Ternary alloy on the breathing kagome lattice: how to share the energy among clusters

The infinite breathing kagome lattice has sites (0,0), (2,0), (0,2), repeated with periods (5,0) and (0,5), with metric R² = x² + xy + y². Each site holds an atom X, Y or Z. An X or Y has the energy −μ, and a pair of them has V, labelled by its symmetry class and species. Z has no energy.

class | R² | example | pairs per site
1 | 4 | (0,0) to (2,0) | 1
2 | 9 | (−3,0) to (0,0) | 1

Bound the ground-state energy per site, E₀, for (V₁_XX, V₁_YY, V₁_XY, V₂_XX, V₂_YY, V₂_XY, μ_X, μ_Y) = (10, 3, −2, 3, 5, 5, 12, 1), (6, 4, 4, 4, 1, −4, 8, 5) and (8, 5, 7, 5, 3, −2, 8, 12).

With θ and P the fractions of sites and of ordered pairs that hold those species, the energy per site is E = V₁_XX P₁_XX + V₁_YY P₁_YY + 2V₁_XY P₁_XY + V₂_XX P₂_XX + V₂_YY P₂_YY + 2V₂_XY P₂_XY − μ_X θ_X − μ_Y θ_Y. If a cluster's energy ε averages to E over its symmetry images, then E₀ ≥ min ε. Equal shares divide each coefficient by the number of such terms in the cluster. Optimized shares, from a linear program, move weight between terms that are congruent under the lattice's symmetries. Consistent marginals also allow differences of congruent products that are not in H, which average to zero too. Every bound is checked exactly on all states. The clusters need not be nested, and a site's letter also stands for its value.

sites | cluster | terms in θ_X, θ_Y, P₁_XX, P₁_YY, P₁_XY, P₂_XX, P₂_YY, P₂_XY | states up to symmetry
4 | a (2,0), b (5,0), c (0,2), d (0,5) | 4, 4, 1, 1, 2, 2, 2, 4 | 45
5 | a (0,−3), b (−3,0), c (0,0), d (2,0), e (0,2) | 5, 5, 3, 3, 6, 3, 3, 6 | 135
7 | a (0,−3), b (5,−3), c (−3,0), d (0,0), e (2,0), f (5,0), g (0,2) | 7, 7, 3, 3, 6, 6, 6, 12 | 1134

For (10, 3, −2, 3, 5, 5, 12, 1), take species Y where x − y ≡ 2 mod 15; species X for 0, 7, 12, 13; otherwise species Z (9-site cell). Its moments (θ_X, θ_Y, P₁_XX, P₁_YY, P₁_XY, P₂_XX, P₂_YY, P₂_XY) are (4/9, 1/9, 1/9, 0, 1/9, 2/9, 0, 0), so E₀ ≤ −37/9. The table gives a lowest state of each cluster under equal shares, and its lower bounds. Gaps, in brackets, are relative to the ordering energy (a uniformly random configuration’s energy minus this one’s), −4/3 + 37/9 = 25/9. Consistent marginals gain nothing over optimized shares on these clusters.

sites | lowest state | equal | optimized
4 | ZXXX | −15/2 (122%) | −6 (68%)
5 | XXZXY | −106/15 (106%) | −37/9
7 | XXXZZXX | −53/7 (125%) | −37/9

So E₀ = −37/9. On 4 sites equal shares pick ZXXX, which, averaged over the cluster's symmetries, gives ⟨aˣ⟩ = 1/2 but ⟨bˣ⟩ = 1 (aˣ is 1 if a holds X, and otherwise 0), although these are congruent.

For (6, 4, 4, 4, 1, −4, 8, 5), take species Y where x − y ≡ 2 mod 5; species X for 3; otherwise species Z (3-site cell). Its moments are (1/3, 1/3, 0, 0, 1/6, 0, 0, 1/6), so E₀ ≤ −13/3. Gaps, in brackets, are relative to the ordering energy, −8/3 + 13/3 = 5/3. Consistent marginals gain nothing over optimized shares on these clusters.

sites | lowest state | equal | optimized
4 | ZXXY | −29/4 (175%) | −13/2 (130%)
5 | XYYZX | −31/5 (112%) | −13/3
7 | XXYZYYZ | −263/42 (116%) | −13/3

So E₀ = −13/3. On 4 sites equal shares pick ZXXY, which gives ⟨aʸ⟩ = 0 but ⟨bʸ⟩ = 1/2.

For (8, 5, 7, 5, 3, −2, 8, 12), take species X at (2,0), (0,2); species Z at (0,−3), (0,0), (5,2), (5,5); otherwise species Y, with periods (10,0), (0,10) (12-site cell). Its moments are (1/6, 1/2, 1/12, 1/4, 0, 0, 1/6, 1/6), so E₀ ≤ −67/12. Gaps, in brackets, are relative to the ordering energy, −29/9 + 67/12 = 85/36. Consistent marginals gain nothing over optimized shares on these clusters.

sites | lowest state | equal | optimized
4 | ZYXY | −9 (145%) | −13/2 (39%)
5 | XYZYY | −39/5 (94%) | −67/12
7 | XXYZZYY | −170/21 (106%) | −67/12

So E₀ = −67/12.

The linear programs for the two largest clusters took 0.07 s on 5 sites and 0.5 s on 7 sites.